Coupled CH₃ tops in dimethylketene

In dimethylketene (SMILES CC(C)=C=O), top 1 is a CH₃ on C and top 2 a CH₃ on C. Let φᵢ be top i's angle from the potential's minimum, right-handed about the bond that points out to it. With pᵢ = −i∂/∂φᵢ, yᵢ = 1 − cos 3φᵢ and sᵢ = sin 3φᵢ, the model on the torus is, in cm⁻¹,

H = 5.45p₁² + 5.45p₂² − 0.06p₁p₂ + 346y₁ + 346y₂ + 10y₁y₂ + 9s₁s₂.

The potential was fitted to MP2/def2-TZVP energies of relaxed structures (rms error 8 cm⁻¹), and the kinetic terms come from the moments of inertia; the rounded numbers define H. Each pᵢ is conserved modulo 3. Let E(σ₁,σ₂) be the lowest level with pᵢ ≡ σᵢ, and bound E(0,0), E(1,0), E(1,1) and E(1,−1) well enough to order them. All claims are about this model, not about experiment.

Bounds, including derived ones and the separated tops' levels, are rounded outwards (lower ones down, upper ones up), unless marked ≈. The percentage comes from the printed numbers.

First separate the tops, using −0.06p₁p₂ ≥ −0.03(p₁² + p₂²), 10y₁y₂ ≥ 0 and 9s₁s₂ ≥ −4.5(s₁² + s₂²). Then H ≥ h₁ + h₂, with h₁ = 5.42p₁² + 346y₁ − 4.5s₁² and h₂ the same for top 2. Plane waves with a bounded tail give their two lowest levels from below: h₁ has 87.724 and 256.76 for σ = 0, and 87.724 and 256.737 for σ = ±1. The sum of the two tops' lowest levels bounds a sector's lowest level. The smaller sum with one top excited, β, bounds its next level.

sector | separable bound | β
(0,0) | 175.448 | 344.484
(1,0) | 175.448 | 344.461
(1,1) | 175.448 | 344.461
(1,−1) | 175.448 | 344.461

Against the upper bound E(0,0) ≤ 178.035594 found below, this is 2.59 too low (1.5% of E(0,0), in 300 ms), whereas the product state closest to the last Ritz vector below gives E(0,0) ≤ 178.053, 0.017 higher. Switching on one coupling at a time (uncertified), −0.06p₁p₂ moves the level by −0.00065 and leaves a slack of 0.47; 10y₁y₂ moves the level by 0.18 and leaves a slack of 0.18; 9s₁s₂ moves the level by −0.011 and leaves a slack of 1.9.

In waves with pᵢ = σᵢ + 3kᵢ, the diagonal is the kinetic energy plus 702, and the elements for a step in (p₁, p₂) are −178 for ±(3, 0), −178 for ±(0, 3), 0.25 for ±(3, 3) and 4.75 for ±(3, −3). Keep |kᵢ| ≤ M. The Ritz vector's mean and variance, evaluated exactly, go into Temple's inequality with β. In the table it first beats the separable bound at M = 3, where it is 178.360 − 316.76/(344.484 − 178.360) ≈ 176.45 for E(0,0). Differences between sectors are taken before the levels' bounds are rounded.

M | E(0,0) | E(1,0) − E(0,0) | E(1,1) − E(1,−1) | time
1 | [−41, 251] | [−302, 295] | [−321, 321] | 7 ms
2 | [158, 186] | [−29, 29] | [−33, 33] | 20 ms
3 | [176.4, 178.4] | [−2.3, 2.1] | [−2.9, 2.9] | 30 ms
4 | [177.984, 178.043] | [−0.08, 0.07] | [−0.11, 0.11] | 50 ms
5 | [178.03483, 178.03567] | [−0.0009, 0.0014] | [−0.0020, 0.0020] | 70 ms
6 | [178.035587, 178.035594] | [0.000455, 0.000474] | [−1.8×10⁻⁵, 1.8×10⁻⁵] | 100 ms
7 | [178.035593, 178.035594] | [0.00046712, 0.00046721] | [−9×10⁻⁸, 9×10⁻⁸] | 100 ms
8 | [178.035593, 178.035594] | [0.00046717, 0.00046718] | [−5.4×10⁻¹⁰, 0.1×10⁻¹⁰] | 200 ms
9 | [178.035593, 178.035594] | [0.00046717, 0.00046718] | [−2.637×10⁻¹⁰, −2.625×10⁻¹⁰] | 300 ms
10 | [178.035593, 178.035594] | [0.00046717, 0.00046718] | [−2.6312×10⁻¹⁰, −2.6311×10⁻¹⁰] | 300 ms

The sign of E(1,0) − E(0,0) is fixed at M = 6 and the sign of E(1,1) − E(1,−1) is fixed at M = 9. The last row's bounds also put E(1,1) − E(1,0) in [0.00046718, 0.00046719], so the order in dimethylketene is E(0,0) < E(1,0) < E(1,1) < E(1,−1). The splitting E(1,0) − E(0,0) is 14.005 to 14.006 MHz. For independent tops the splittings would add; here the mean of E(1,±1) departs from that by an amount in [7.24×10⁻¹⁰, 7.25×10⁻¹⁰]. Alone, and uncertified, −0.06p₁p₂ would make E(1,1) − E(1,−1) equal to −3.4×10⁻¹⁰, and 9s₁s₂ to −1.1×10⁻¹³.

Gaps and ratios use the printed bounds unless stated. Intermediate decimals and uncertified values are each rounded from full precision. The conclusions use the row M = 10.